Boundary terms in a cluster bound for the Hubbard model on the two-leg ladder at n = 5/6

Spin-½ electrons move on an infinite one-dimensional lattice with sites A and B in each cell. Each cell's bonds, with the far end's cell offset in brackets, are of two types:
  α (legs): A–A(1), B–B(1)
  β (rungs): A–B
Each site has three bonds.

  H = −Σ_bonds t T_ij + Σ_sites U d_i,

with T_ij = Σ_σ (c†_iσ c_jσ + h.c.), n_i = n_i↑ + n_i↓ and d_i = n_i↑ n_i↓. Here t = 1 and U = 4. There are n = 5/6 electrons per site, or 5/3 per cell, and e is the ground-state energy per site.

Take the cluster A0 B0 A1 B1 A2 B2, with sites numbered 1 to 6 in that order. Sites are named by position, so B1 is site B of cell 1. Which equalities between the means of equivalent operators raise its lower bound on e most, once the weights of H's own terms are optimized?

Bounds are rounded outwards (lower ones down, upper ones up). Gaps and percentages come from the printed numbers.

Averaging a ground state over the lattice's symmetries keeps its energy and gives equivalent terms equal means. All sites are equivalent. So if a cluster operator h has the same total coefficient, for each type of term, as one cell of H − μ Σ n_i, then 2e − (5/3)μ = ⟨h⟩, which is at least the lowest level λ of h over all sectors of particle number and Sᶻ. Each bound has its own best μ, and a cluster's means refer to a mixture of the lowest states of h with the right density. The cluster has the bonds α 13 24 35 46, β 12 34 56. Equal weights give
  h = −0.5(T_13 + T_24 + T_35 + T_46) − (1/3)(T_12 + T_34 + T_56) + (4/3)(d_1 + d_2 + d_3 + d_4 + d_5 + d_6) − μ[(1/3)(n_1 + n_2 + n_3 + n_4 + n_5 + n_6)],
and e ≥ −1.0974 at μ ≈ 0.51. The largest sector has 400 states. Some of the means that should agree are (uncertified)
  d_1 0.061, d_3 0.122;
  T_12 0.478, T_34 0.068;
  n_1 0.796, n_3 0.908.
The optimized weights, at μ = 0.51, round to
  h = −2(T_13 + T_24 + T_35 + T_46)/4 − 0.47(T_12 + T_56)/2 − 0.53 T_34 + 3.41(d_1 + d_2 + d_5 + d_6)/4 + 4.59(d_3 + d_4)/2 − 0.38(n_1 + n_2 + n_5 + n_6)/4 − 0.64(n_3 + n_4)/2.
With 0, 1, 2, … electrons the lowest levels are about 0.00, −1.34, −2.39, −2.68, −2.922, −2.968, −2.90, −2.23, −1.38, −0.35, 0.88, 3.18, 5.96. The proved minimum gives e ≥ [−2.9676 + 0.51 × 5/3]/2 = −1.0588.

Upper bounds come from trial states. Uncorrelated sites, filled at random so as to minimize just the on-site terms, have energy 0. A Hartree–Fock state in a tripled cell (local spins up to 0.27, hardly any net spin) gives e ≤ −0.7492. Matrix-product states of bond dimension 16, 40 and 100 give e ≤ −0.8508, −0.8861 and −0.8997. A gap is the distance from a lower bound to −0.8997, relative to the energy 0.8997 gained over the uncorrelated sites.

If operators F and G are equivalent in the lattice, a multiple of F − G may be added to h, and the best one forces ⟨F⟩ = ⟨G⟩. Below, operators are averaged over the permutations generated by (1 2)(3 4)(5 6) and (1 5)(2 6). We write S_i for the spin at i, X_ij = Σ_σ (c†_iσ c_jσ + h.c.) n_i,−σ, Y_ij = Σ_σ (c†_iσ c_jσ + h.c.)(n_i,−σ − n_j,−σ)², S_ij = ½ c†_i σ c_j + h.c. (σ being the Pauli matrices) and R_kij = c†_k↑ c†_k↓ (c_i↓ c_j↑ + c_j↓ c_i↑) + h.c. For the five types of operator whose means disagree most, among simple ones on up to three orbitals, imposing just the most violated relation gives
  Y_34 − Y_12, with mean 0.064: e ≥ −1.0541;
  S_1·S_2 − S_3·S_4, with mean 0.057: e ≥ −1.0510;
  X_34 − X_12, with mean 0.049: e ≥ −1.0525;
  X_13 − X_31, with mean 0.046: e ≥ −1.0491;
  n_3 S_1·S_2 − n_1 S_3·S_4, with mean 0.039: e ≥ −1.0514.
Each step below makes such trials and keeps the best, reoptimizing all coefficients. An arrow is a translation, and ~ another symmetry.
step | F | G | their sites | ⟨F⟩, ⟨G⟩ before | both after | lower bound | its rise as a share of the starting gap
1 | X_13 | X_31 | A0 A1 ~ A1 A0 | 0.488, 0.442 | 0.457 | −1.0491 | 6.1%
2 | S_1·S_2 | S_3·S_4 | A0 B0 → A1 B1 | 0.037, −0.022 | −0.019 | −1.0453 | 2.4%
3 | R_123 | R_314 | A0 B0 A1 ~ A1 A0 B1 | 0.113, 0.100 | 0.104 | −1.0442 | 0.7%
4 | R_312 | R_134 | A1 A0 B0 ~ A0 A1 B1 | 0.027, 0.014 | 0.021 | −1.0435 | 0.4%
5 | n_3 n_4 | n_1 n_2 | A1 B1 → A0 B0 | 0.674, 0.663 | 0.670 | −1.0432 | 0.2%
6 | R_324 | R_124 | A1 B0 B1 ~ A0 B0 B1 | 0.011, 0.002 | 0.008 | −1.0429 | 0.2%
7 | S_1·S_34 | S_3·S_12 | A0 A1 B1 ~ A1 A0 B0 | −0.030, −0.035 | −0.032 | −1.0426 | 0.2%
8 | S_1·S_24 | S_3·S_24 | A0 B0 B1 ~ A1 B0 B1 | −0.009, −0.013 | −0.014 | −1.0423 | 0.2%
9 | X_34 | X_12 | A1 B1 → A0 B0 | 0.132, 0.125 | 0.130 | −1.0420 | 0.2%
10 | n_3 T_14 | n_1 T_23 | A1 A0 B1 ~ A0 B0 A1 | −0.064, −0.068 | −0.065 | −1.0419 | 0.1%
11 | n_1 T_34 | n_3 T_12 | A0 A1 B1 ~ A1 A0 B0 | 0.324, 0.319 | 0.322 | −1.0417 | 0.1%
12 | Y_34 | Y_12 | A1 B1 → A0 B0 | 0.196, 0.193 | 0.195 | −1.0417 | 0%

Optimizing the weights of H's terms imposes 3 relations and gives −1.0588. Whole families, with P_ij = c†_i↑ c†_i↓ c_j↓ c_j↑ + h.c., add to that:
family | more relations | lower bound | share of that gap closed
+ X_ij | 3 | −1.0482 | 6.7%
+ n_i d_j | 3 | −1.0487 | 6.3%
+ S_k·S_ij | 3 | −1.0487 | 6.3%
+ n_k S_i·S_j | 3 | −1.0504 | 5.3%
+ S_i·S_j | 1 | −1.0510 | 4.9%
+ d_k T_ij | 3 | −1.0523 | 4.1%
+ Y_ij | 1 | −1.0541 | 3.0%
+ n_i n_j | 1 | −1.0548 | 2.5%
+ n_k n_i n_j | 1 | −1.0553 | 2.2%
+ d_k S_i·S_j | 3 | −1.0559 | 1.8%
+ R_kij | 3 | −1.0561 | 1.7%
+ n_k T_ij | 3 | −1.0565 | 1.4%
+ P_ij | 1 | −1.0572 | 1.0%
+ the families on up to two orbitals together | 11 | −1.0439 | 9.4%
+ the families on up to three orbitals together | 30 | −1.0409 | 11%
The first eight families' largest mismatches at the optimized weights are X_34 0.123 against X_12 0.074; n_1 d_3 0.025 against n_3 d_1 0.015; S_1·S_34 −0.025 against S_3·S_12 −0.049; n_3 S_1·S_2 0.020 against n_1 S_3·S_4 −0.019; S_1·S_2 0.031 against S_3·S_4 −0.026; d_1 T_23 −0.013 against d_3 T_14 −0.028; Y_34 0.182 against Y_12 0.118; n_3 n_4 0.679 against n_1 n_2 0.646.
The family d_i d_j, with one relation, gains next to nothing alone and has no row. The last row took 0.4 s from a warm start, and the twelve chosen relations reach 96% of its gain over their starting point.

The gap 0.1412 of the best bound splits among the terms of H by the difference of their uncertified means:
term | coefficient per site | mean in the bound | in the best trial state | part of the gap
d_i | 4 | 0.0857 | 0.0775 | −0.033
T_ij on α bonds | −1 | 1.1852 | 0.8972 | 0.288
T_ij on β bonds | −0.5 | 0.3969 | 0.6248 | −0.114

Result: −1.0409 ≤ e ≤ −0.8997, a gap of 16%. The lower bound comes from adding the families on up to three orbitals together, by a separate certificate that is not shown. The best mean-field energy found, −0.7492, is too high by 0.1505 to 0.2917.